Bounds on the lowest ²Σ⁺ and ⁴Π levels of LiHeH³⁺ (line, R = 0.8 bohr)

Three electrons move in the continuum around fixed nuclei: Li, H and He lie on a line in that order, with spacing R, where R = 0.8. In atomic units Ĥ = h₁ + h₂ + h₃ + 1/r₁₂ + 1/r₁₃ + 1/r₂₃, with h = −∇²/2 − 3/r_Li − 1/r_H − 2/r_He. Energies omit the nuclear repulsion, 2/0.8 + 3/0.8 + 6/1.6 = 10. The point group is C∞v, of whose rotations about the z axis only multiples of 45° are used to sort the states. In each of the sectors ²Σ⁺ (totally symmetric) and ⁴Π (transforming like x), the levels are E₀ ≤ E₁ ≤ …, with each multiplet counted once. Enclose E₀.

Bounds are rounded outwards (lower ones and ρ down, upper ones up). Percentage gaps come from the printed numbers.

The simplest bound unites the centres. With the hydrogen-like g_A = −∇²/2 − 6/r_A, h = (1/2)g_Li + (1/6)g_H + (1/3)g_He, so dropping the repulsion and filling each g's shells gives at least −40.5 for doublets (1s² 2s) and −27 for quartets (1s 2s 2p). The states of h below −0.91 are counted by the eigenvalues above 1 of its Birman–Schwinger kernel. Expanding that in 1950 Sturmians, with a bound on the rest, shows that eigenvalue number 30 is at most 0.975, so there are only 29: 9×σ + 6×π + 3×δ + φ. Gaussian orbitals |i⟩ approximate those, and 4×σ + 2×π more allow for correlation. Bounds on their residuals prove h ≥ Σ eᵢ|i⟩⟨i| − 0.91(1 − P), where P projects on all 37. These are the main ones used below, with their radius about the centre of charge, their mean inverse distance from each kind of centre (which shows where they sit) and their e:

orbital | √⟨r²⟩ | ⟨1/r_Li⟩ | ⟨1/r_H⟩ | ⟨1/r_He⟩ | e
1σ | 0.788 | 2.83 | 1.46 | 0.73 | −7.140
2σ | 1.01 | 1.03 | 1.43 | 1.98 | −5.129
1π | 1.34 | 0.90 | 0.93 | 0.72 | −3.106
3σ | 1.41 | 0.99 | 1.23 | 1.12 | −2.857
4σ | 1.8 | 0.88 | 0.67 | 0.61 | −2.515
2π | 1.9 | 0.65 | 0.65 | 0.68 | −2.041
1δ | 2.2 | 0.53 | 0.55 | 0.49 | −1.730
3π | 2.9 | 0.47 | 0.49 | 0.41 | −1.565
4π | 3.0 | 0.40 | 0.40 | 0.41 | −1.175
1φ | 3.4 | 0.34 | 0.34 | 0.33 | −1.060

Without repulsion a configuration has its bare energy, the sum of its e. Bazley's projection restores part of the repulsion: by Cauchy–Schwarz, 1/r₁₂ is at least the operator that is (Q r₁₂ Q)⁻¹ on a set Q of orbital pairs and 0 elsewhere. One use of it is to split Ĥ into pairs, as half the sum of hᵢ + hⱼ + 2/rᵢⱼ. Each term is then above −10.833 (³Σ⁺) as a triplet and −11.534 (¹Σ⁺) as a singlet. That gives (3/4)(−10.833 − 11.534) ≥ −16.776 for doublets, which have on average 3/2 pairs of each kind, and (3/2)(−10.833) ≥ −16.250 for quartets, whose three pairs are all triplets. With the three projected repulsions kept together, a state with an electron outside P is only known to lie above the other two electrons' bound plus that electron's −0.91. That is a ceiling on the bounds, at −12.779 − 0.91 = −13.689 for doublets and −11.534 − 0.91 = −12.444 for quartets. With all pairs in Q, the sectors with the lowest bounds are:

sector | lowest configuration | bare | configurations | E₀ ≥
²Σ⁺ | (1σ)² 2σ | −7.140 − 7.140 − 5.129 = −19.409 | 1933 | −16.310
²Π | (1σ)² 1π | −7.140 − 7.140 − 3.106 = −17.386 | 2816 | −14.432
²Δ | (1σ)² 1δ | −7.140 − 7.140 − 1.730 = −16.010 | 2081 | ceiling
²Φ | (1σ)² 1φ | −7.140 − 7.140 − 1.060 = −15.340 | 1402 | ceiling
⁴Π | 1σ 2σ 1π | −7.140 − 5.129 − 3.106 = −15.375 | 1313 | −13.255
⁴Σ⁺ | 1σ 2σ 3σ | −7.140 − 5.129 − 2.857 = −15.126 | 797 | −13.036
⁴Δ | 1σ 2σ 1δ | −7.140 − 5.129 − 1.730 = −13.999 | 955 | ceiling
⁴Σ⁻ | 1σ (1π)² | −7.140 − 3.106 − 3.106 = −13.352 | 667 | ceiling
⁴Φ | 1σ 2σ 1φ | −7.140 − 5.129 − 1.060 = −13.329 | 634 | ceiling

The next bare energies in ²Σ⁺ are 1σ (2σ)² at −17.398, (1σ)² 3σ at −17.137 and (1σ)² 4σ at −16.795. The next bare energies in ⁴Π are 1σ 2σ 2π at −14.310, 1σ 2σ 3π at −13.834 and 1σ 2σ 4π at −13.444. With Q limited to pairs of the lowest orbitals (41 s in all), the ceiling and the first two levels' bounds are:

orbitals | ²Σ⁺ ceiling | E₀ ≥ | E₁ ≥ | ⁴Π ceiling | E₀ ≥ | E₁ ≥
2 | −13.856 | −16.614 | −15.804 | −12.506 | −14.703 | −13.638
4 | −13.849 | −16.607 | −15.797 | −12.506 | −13.638 | −13.406
5 | −13.839 | −16.548 | −15.445 | −12.476 | −13.608 | −13.378
8 | −13.811 | −16.512 | −14.927 | −12.474 | −13.342 | −13.130
13 | −13.804 | −16.494 | −14.847 | −12.470 | −13.322 | −12.736
18 | −13.795 | −16.477 | −14.827 | −12.466 | −13.317 | −12.686
29 | −13.791 | −16.469 | −14.818 | −12.464 | −13.306 | −12.548
33 | −13.752 | −16.411 | −14.750 | −12.455 | −13.284 | −12.531
37 | −13.689 | −16.310 | −14.688 | −12.444 | −13.255 | −12.517

For a normalized ψ of K symmetrized correlated Gaussians, λ = ⟨Ĥ⟩ is an upper bound and r = (Ĥ − λ)ψ is the residual. If λ < ρ ≤ E₁, then (Ĥ − E₀)(Ĥ − ρ) ≥ 0, which gives Temple's E₀ ≥ λ − ‖r‖²/(ρ − λ). Even with half its kinetic energy, h is certified to stay above −12.4. So with T the electrons' kinetic energy and any s > 0, Ĥ + c ≥ (T + s)/2 for c = 37.2 + s/2. Dividing the product by Ĥ + c discounts the residual's short wavelengths, and gives the weighted bound E₀ ≥ λ − μ(ρ + c)/(ρ − λ) for a certified μ ≥ 2⟨r|(T + s)⁻¹|r⟩. Both norms are rounded up far enough to cover the rounding of λ.

²Σ⁺ has ρ = −14.688, s = 10 and c = 42.2:

K | λ | ‖r‖² | μ | Temple's bound | weighted bound | seconds
4 | −15.894 | 31.7 | 0.310 | −42.2 | −22.966 | 0.2
8 | −16.026 | 27.5 | 0.187 | −36.6 | −19.872 | 0.4
16 | −16.106 | 19.8 | 0.0867 | −30.1 | −17.789 | 0.9
32 | −16.141 | 12.0 | 0.0308 | −24.40 | −16.725 | 2.4
64 | −16.153 | 7.20 | 0.00968 | −21.07 | −16.335 | 7.9
128 | −16.1573 | 3.33 | 0.00233 | −18.43 | −16.2010 | 29
256 | −16.15812 | 1.75 | 0.000449 | −17.35 | −16.16653 | 140

In the last row ρ − λ = 1.47012, so the weighted bound subtracts 0.000449·27.512/1.47012 ≤ 0.00841.

⁴Π has ρ = −12.517, s = 10 and c = 42.2 (its Gaussians also reach ⁴Φ, which Bazley's bound puts above −12.444):

K | λ | ‖r‖² | μ | Temple's bound | weighted bound | seconds
4 | −12.974 | 22.0 | 0.241 | −61.2 | −28.628 | 0.3
8 | −13.110 | 17.7 | 0.132 | −43.0 | −19.718 | 0.6
16 | −13.181 | 13.5 | 0.0635 | −33.6 | −16.020 | 1.9
32 | −13.208 | 7.82 | 0.0216 | −24.6 | −14.136 | 7.1
64 | −13.217 | 4.59 | 0.00660 | −19.78 | −13.497 | 21
128 | −13.2202 | 2.40 | 0.00187 | −16.64 | −13.2992 | 62
256 | −13.2208 | 1.54 | 0.000488 | −15.41 | −13.2414 | 260

In the last row ρ − λ = 0.7038, so the weighted bound subtracts 0.000488·29.683/0.7038 ≤ 0.0206.

Here are the lower bounds together. In brackets is each one's gap to the best upper bound, relative to the ionization energy (the ion's ground energy, from a separate trial function, less this level's upper bound: −12.679 + 16.158 = 3.479 for ²Σ⁺) and the mean electron repulsion (2.012 for ⁴Π).

method | ²Σ⁺ | ⁴Π
united centres | −40.5 (700%) | −27 (685%)
bare | −19.409 (93%) | −15.375 (107%)
pairs | −16.776 (18%) | −16.250 (151%)
Bazley, 37 orbitals | −16.310 (4.4%) | −13.255 (1.7%)
Temple | −17.35 (34%) | −15.41 (109%)
weighted | −16.16653 (0.24%) | −13.2414 (1.0%)
E₀ ∈ | [−16.16653, −16.15812] | [−13.2414, −13.2208]

⁴Π − ²Σ⁺ is in [2.91672, 2.94573], and the first row whose bound on ⁴Π proves that order is "bare". Adding 10 for the centres puts ²Σ⁺ above −6.167, at least 3.055 above separated ground-state Li⁺ + He⁺ + H⁺ (at most −(3 − 5/16)² − 2 ≤ −9.222, by a screened 1s² trial function). Adding 10 for the centres puts ⁴Π above −3.242, at least 3.758 above separated ground-state Li²⁺ + He⁺ + H (−9/2 − 2 − 1/2 = −7). The lowest doublet is ²Σ⁺, as the same methods give ²Π ≥ −14.432 and at least −13.689 in every other sector. The lowest quartet is ⁴Π, as the same methods give ⁴Σ⁺ ≥ −13.036 and at least −12.444 in every other sector. The last trial functions have these means, which are not bounds (Σ runs over the electrons or their pairs, and equivalent centres are averaged):

state | kinetic energy | r₁₂ | Σ1/rᵢⱼ | Σ1/r_Li | Σ1/r_H | Σ1/r_He
²Σ⁺ | 10.201 | 1.34 | 3.029 | 6.056 | 4.098 | 3.560
⁴Π | 8.647 | 1.73 | 2.012 | 4.524 | 3.524 | 3.392